Five strictly correlated electrons in a row of four model atoms

On a continuous line, the density ρ is a sum of normalized peaks, with weights 1 for exp(−2|x|), 1 for exp(−2|x − 3|), 0.75 for exp(−3|x − 6|) and 2.25 for exp(−1.5|x − 9|). Pairs at distance d repel with w = 1/(d + 1). V is the least mean repulsion of any plan, a joint distribution of the five positions with density ρ.

Bounds on the repulsion are rounded outwards (lower ones down, upper ones up), but the terms of a sum to the nearest. Gaps come from the printed numbers.

Let N(x) be the mean number to the left of x. For falling, convex w, Seidl's plan is optimal (Colombo, De Pascale and Di Marino): draw t uniformly from (0, 1), and put the electrons where N(x) = t, t + 1, t + 2, t + 3 and t + 4. It keeps the count in every interval as steady as whole numbers allow. Here the electrons' territories meet at x = 1.50, 4.82, 8.00 and 9.08.

To bound its energy, cut t into K equal slices. Since w is convex, a pair's mean repulsion in a slice is at least w at its mean distance (Jensen), and at most the chord of w there, drawn across all distances that the positions' ranges allow (w at the least, if they are unbounded). For K = 5, with the chords from unrounded positions:
t | ranges of the positions | mean positions | repulsion ≥ | ≤
0 to 0.2 | −∞ to −0.46, 1.50 to 2.55, 4.82 to 5.78, 8.00 to 8.39, 9.08 to 9.23 | −0.959, 2.158, 5.480, 8.213, 9.150 | 0.2429 + 0.1344 + 0.0983 + 0.0900 + 0.2314 + 0.1417 + 0.1251 + 0.2679 + 0.2141 + 0.5163 ≥ 2.062 | 2.230
0.2 to 0.4 | −0.46 to −0.11, 2.55 to 2.89, 5.78 to 6.01, 8.39 to 8.63, 9.23 to 9.42 | −0.266, 2.739, 5.908, 8.519, 9.319 | 0.2497 + 0.1394 + 0.1022 + 0.0945 + 0.2399 + 0.1475 + 0.1319 + 0.2769 + 0.2267 + 0.5556 ≥ 2.164 | 2.179
0.4 to 0.6 | −0.11 to 0.11, 2.89 to 3.11, 6.01 to 6.27, 8.63 to 8.81, 9.42 to 9.69 | −0.001, 3.001, 6.125, 8.728, 9.545 | 0.2499 + 0.1403 + 0.1028 + 0.0948 + 0.2425 + 0.1487 + 0.1326 + 0.2775 + 0.2262 + 0.5504 ≥ 2.165 | 2.178
0.6 to 0.8 | 0.11 to 0.45, 3.11 to 3.46, 6.27 to 7.09, 8.81 to 8.95, 9.69 to 10.15 | 0.261, 3.266, 6.580, 8.886, 9.894 | 0.2497 + 0.1366 + 0.1039 + 0.0940 + 0.2318 + 0.1511 + 0.1311 + 0.3025 + 0.2318 + 0.4980 ≥ 2.130 | 2.162
0.8 to 1 | 0.45 to 1.50, 3.46 to 4.82, 7.09 to 8.00, 8.95 to 9.08, 10.15 to ∞ | 0.841, 3.902, 7.627, 9.016, 10.818 | 0.2462 + 0.1284 + 0.1090 + 0.0911 + 0.2116 + 0.1636 + 0.1263 + 0.4186 + 0.2386 + 0.3569 ≥ 2.090 | 2.399

Averaging over the slices, with the last upper bound standing for V in gap/V:
K | V ≥ | V ≤ | gap/V | time
1 | 2.09 | 4.44 | 110% | 0.02 s
2 | 2.10 | 2.60 | 23% | 0.03 s
5 | 2.1222 | 2.2296 | 5.0% | 0.05 s
20 | 2.1271 | 2.1396 | 0.59% | 0.2 s
100 | 2.12789 | 2.12919 | 0.061% | 0.8 s
500 | 2.127981 | 2.128151 | 0.0080% | 4 s

The dual certificate is the Kantorovich potential u, whose slope at x is the leftward force from the other electrons when one is at x. With u(−∞) = 0, uncertified and from unrounded positions:
x | ρ | N(x) | the others | u′ | u
−1 | 0.14 | 0.068 | 2.1, 5.4, 8.2, 9.1 | 0.10 | 0.61
0 | 1.0 | 0.501 | 3.0, 6.1, 8.7, 9.5 | 0.10 | 0.71
1 | 0.15 | 0.941 | 4.1, 7.8, 9.0, 11.0 | 0.10 | 0.81
2 | 0.15 | 1.059 | −1.1, 5.4, 8.1, 9.1 | 0.03 | 0.87
3 | 1.0 | 1.499 | 0.0, 6.1, 8.7, 9.5 | 0.04 | 0.91
4 | 0.14 | 1.934 | 1.0, 7.8, 9.0, 10.9 | 0.03 | 0.93
5 | 0.079 | 2.012 | −1.9, 1.6, 8.0, 9.1 | 0.03 | 0.97
6 | 1.1 | 2.386 | −0.1, 2.9, 8.6, 9.4 | 0.05 | 1.02
7 | 0.14 | 2.787 | 0.4, 3.4, 8.9, 10.1 | 0.11 | 1.09
8 | 0.38 | 3.000 | −4.4, 1.5, 4.8, 9.1 | 0.15 | 1.25
9 | 1.7 | 3.875 | 0.7, 3.7, 7.6, 10.5 | −0.04 | 1.41
10 | 0.38 | 4.749 | 0.3, 3.3, 6.8, 8.9 | −0.31 | 1.07
11 | 0.084 | 4.944 | 1.0, 4.1, 7.8, 9.0 | −0.20 | 0.82
12 | 0.019 | 4.988 | 1.4, 4.6, 8.0, 9.1 | −0.13 | 0.66

Moving the peaks, with their shapes fixed (K = 200):
centres | V ≥ | V ≤
0, 1.5, 3, 4.5 | 3.13563 | 3.13634
0, 2.25, 4.5, 6.75 | 2.50626 | 2.50685
0, 4.5, 9, 13.5 | 1.70147 | 1.70197
0, 6, 12, 18 | 1.46742 | 1.46795